Do 5fδ and 6gσ cross in FO¹⁶⁺?

An electron in ℝ³ has H = −½Δ − 9/r_A − 8/r_B in atomic units, with A and B fixed R apart. In ξ = (r_A+r_B)/R and η = (r_B−r_A)/R, the level 5fδ has axial angular momentum m = 2, one node in ξ and one node in η, and 6gσ has m = 0, one node in ξ and 4 nodes in η (the names are those of the united atom). Are their energies E(R) ever equal?

Bounds are rounded outwards (lower ones down, upper ones up). The column "apart by at least" and the percentage come from the printed bounds.

5fδ starts from charge 17's 5f as −289/50. 4dδ and 5fδ never cross, so at large R they end at −81/32 (n = 4 on A) and −2 (n = 4 on B), 5fδ with parabolic numbers n₁ = 1, n₂ = 0. There it is about −2 − 9/R + 27/(4R²).
6gσ starts from charge 17's 6g as −289/72 − 0.2780R². 2sσ, 3pσ, 4dσ, 5fσ and 6gσ never cross, so at large R they end at −81/8 (n = 2 on A), −8 (n = 2 on B), −9/2 (n = 3 on A), −32/9 (n = 3 on B) and −81/32 (n = 4 on A), 6gσ with parabolic numbers n₁ = 1, n₂ = 2. There it is about −81/32 − 8/R − 16/(3R²).
These series put 5fδ lower at small R and 6gσ lower at large R.

With E = −2p²/R², 2r_Ar_B(H−E) is the sum of X = −∂(ξ²−1)∂ + m²/(ξ²−1) + p²(ξ²−1) − 17Rξ on ξ > 1 and Y = −∂(1−η²)∂ + m²/(1−η²) + p²(1−η²) − Rη on |η| < 1. 5fδ pairs X's second eigenvalue α with Y's second β, and 6gσ the second with the fifth. As α + β grows with p and vanishes at the level, a level is above a trial energy exactly when its α + β > 0 there. On Laguerre and Legendre series, X and Y are diagonal plus a sum of squares. Dropping the squares beyond a cut gives exact floors under α and β, and zeroing the coefficients beyond it gives ceilings.
At R = 1.3 and p = 2.1, 5fδ has α ≤ −15.7 and β ≤ 15.0, so α + β ≤ −0.7; 6gσ has α ≥ −21 and β ≥ 22, so α + β ≥ 1. So 5fδ < −2(2.1/1.3)² < 6gσ.
At R = 2 and p = 3.2, 5fδ has α ≥ −17.3 and β ≥ 18.6, so α + β ≥ 1.3; 6gσ has α ≤ −26.8 and β ≤ 25.3, so α + β ≤ −1.5. So 6gσ < −2(3.2/2)² < 5fδ.
Hence they cross between 1.3 and 2. At 2, cuts at N Laguerre and L Legendre terms give:
N | L | 6gσ | 5fδ | apart by at least | time
3 | 6 | [−6.22, −5.30] | [−4.96, −4.90] | 0.34 | 10 ms
4 | 8 | [−5.462, −5.445] | [−4.931, −4.930] | 0.514 | 10 ms

Bisecting [1.3, 2], with cuts that enclose each level to 1/30 of their difference before rounding:
R | 5fδ | 6gσ | lower | N, L (each the larger of the two levels')
1.6 | [−5.1851, −5.1850] | [−5.1867, −5.1865] | 6gσ | 5, 9
1.5 | [−5.26, −5.24] | [−5.08, −5.06] | 5fδ | 5, 7
1.55 | [−5.218, −5.217] | [−5.134, −5.130] | 5fδ | 5, 8
1.58 | [−5.198, −5.197] | [−5.166, −5.165] | 5fδ | 5, 9
1.59 | [−5.192, −5.191] | [−5.176, −5.175] | 5fδ | 5, 9
1.595 | [−5.1884, −5.1882] | [−5.1814, −5.1813] | 5fδ | 5, 9
A crossing lies in [1.595, 1.6], a range of 0.31%. The product RE falls as R grows, by the virial theorem, so the energy there is between 1.6×(−5.1851)/1.595 ≥ −5.202 and 1.595×(−5.1882)/1.6 ≤ −5.171, using long cuts for 5fδ's floor at 1.6 and its ceiling at 1.595.

There, uncertified, 5fδ has kinetic energy 4.15, ⟨ξ⟩ = 2.09 and ⟨η⟩ = −0.04 in its eigenfunctions of X and Y, and 6gσ has 6.87, 1.70 and −0.02, so the slopes differ by 2.72/1.60 ≈ 1.7.

Since RE falls, on a stretch [x, y] the difference 5fδ − 6gσ is at least (y × 5fδ's floor at y − x × 6gσ's ceiling at x)/y:
on [3.32, 4], (3.32×5.2 − 4×3.9)/4 ≥ 0.416;
on [2.59, 3.32], (2.59×5.4 − 3.32×4.2)/3.32 ≥ 0.0126;
on [2.23, 2.59], (2.23×5.49 − 2.59×4.58)/2.59 ≥ 0.146;
on [2.01, 2.23], (2.01×5.45 − 2.23×4.79)/2.23 ≥ 0.122;
on [2, 2.01], (2×5.44 − 2.01×4.93)/2.01 ≥ 0.482.
That excludes a crossing from 2 to 4.